Casimir bounds for Cu₄Ni as a square pyramid

Sites 1, 2, 3, 4 are Cu²⁺ (s = 1/2); site 5 is Ni²⁺ (s = 1). H = Σ J Sᵢ·Sⱼ over 8 bonds (model values, cm⁻¹):
J = 60 on 1–5, 2–5, 3–5, 4–5
J = 10 on 1–2, 1–4, 2–3, 3–4
Bound E₀, the lowest of its 48 energies, by splitting H into solvable pieces.

Bounds are rounded outwards (lower ones down, upper ones up). Gaps come from the printed bounds.

If H is a sum of pieces, E₀ is at least the sum of their lowest eigenvalues. S(A) sums the spins on the sites A, so S(A)² = Σ s(s+1) + 2Σ Sᵢ·Sⱼ. Two such spins of sizes a and b, coupled to c (written a ⊗ b → c), have S(A)·S(B) = [c(c+1) − a(a+1) − b(b+1)]/2. Images are under the 8 symmetries generated by (2 4) and (1 2)(3 4).

Minimizing each bond, E₀ ≥ −4×10×(1/2)×(1/2 + 1) − 4×60×(1/2)×(1 + 1) = −270. That would need S₁·S(2,4,5) = −2×0.75 − 1 = −2.5, below its minimum −1.5.

A star is a site with some of its neighbours. A linear program shares the couplings among stars:
  55 S₅·S(1,2,3,4) ≥ −55×1×(2 + 1) = −165
  5 S₁·S(2,4,5) ≥ −5×(1/2)×(2 + 1) = −7.5; likewise S₂·S(1,3,5), S₃·S(2,4,5) and S₄·S(1,3,5)
Pairs in several pieces get their full J: 2×5 = 10 on 1–2; 55 + 5 = 60 on 1–5 (and pairs equivalent by symmetry). So E₀ ≥ −165 − 4×7.5 = −195. No weights do better: ⟨Sᵢ·Sⱼ⟩ = −0.375 on 1–2, 1–4, 2–3, 3–4; −0.75 on 1–5, 2–5, 3–5, 4–5 obeys all such inequalities at this energy. But it makes S(1,2,5)² = 3.5 + 2×(−0.375 − 2×0.75) = −0.25, below its minimum 0.

Adding triangles:
  40 S₅·S(1,2,3,4) ≥ −40×1×(2 + 1) = −120
  5 S(1,2,5)² ≥ 0; likewise S(1,4,5)², S(2,3,5)² and S(3,4,5)²
Pairs in several pieces get their full J: 40 + 2×10 = 60 on 1–5 (and pairs equivalent by symmetry). Subtract the squares' s(s+1) terms, 20×2 + 40×0.75 = 70. So E₀ ≥ −120 − 70 = −190. Bicliques such as S(1,3)·S(2,4,5) gain nothing.

S(A)², S(B)² and S(A)·S(B) commute, so mixed pieces are solvable too, bonded or not:
  60 S₅·S(1,2,3,4) + 5 S(1,2,3,4)² is least at 1 ⊗ 2 → 1: 60×(−3) + 5×6 = −150
  −10 S₁·S₃ ≥ −10×(1/2)×(1/2) = −2.5; likewise S₂·S₄
Pairs in several pieces get their full J: 10 − 10 = 0 on 1–3 (and pairs equivalent by symmetry). Subtract the squares' s(s+1) terms, 20×0.75 = 15. So E₀ ≥ −150 − 2×2.5 − 15 = −170.

Any state's mean energy bounds E₀ from above. A collinear state with 5 down frustrates 1–2, 1–4, 2–3, 3–4 and gives −4×30 + 4×2.5 = −110. In a coupled state Sᵢ acts as gᵢS(A) (projection theorem), with g = 1 at first. Joining A to B adds the energy K times the product S(A)·S(B), where K = Σ J gᵢgⱼ over the bonds between them:
  Align S(1,2,3,4) to 2: g = 1/4, inner bonds 4×10×0.25 = 10.
  S(1,2,3,4) with S₅, 2 ⊗ 1 → 1: product (2 − 6 − 2)/2 = −3, K = 4×60×(1/4) = 60, energy −180.
So E₀ ≤ 10 − 180 = −170, with S = 1.

method | certified E₀ | relative gap to −170.00
8 bonds | ≥ −270.00 | 59%
+ 27 stars | ≥ −195.00 | 15%
+ 4 triangles | ≥ −190.00 | 12%
+ 7 bicliques | ≥ −190.00 | 12%
3 pieces as above | ≥ −170.00 | 0
SDP, ⟨O†O⟩ ≥ 0 for O linear in the spins (3 moments, <0.1 s) | ≥ −263.94 | 55%
SDP, O quadratic (9 moments, <0.1 s) | ≥ −170.0001 | <0.001%
collinear | ≤ −110.00 | 35%
coupled | ≤ −170.00 | 0

The bounds meet: E₀ = −170 cm⁻¹ exactly, and the coupled state minimizes every piece of the last split at once.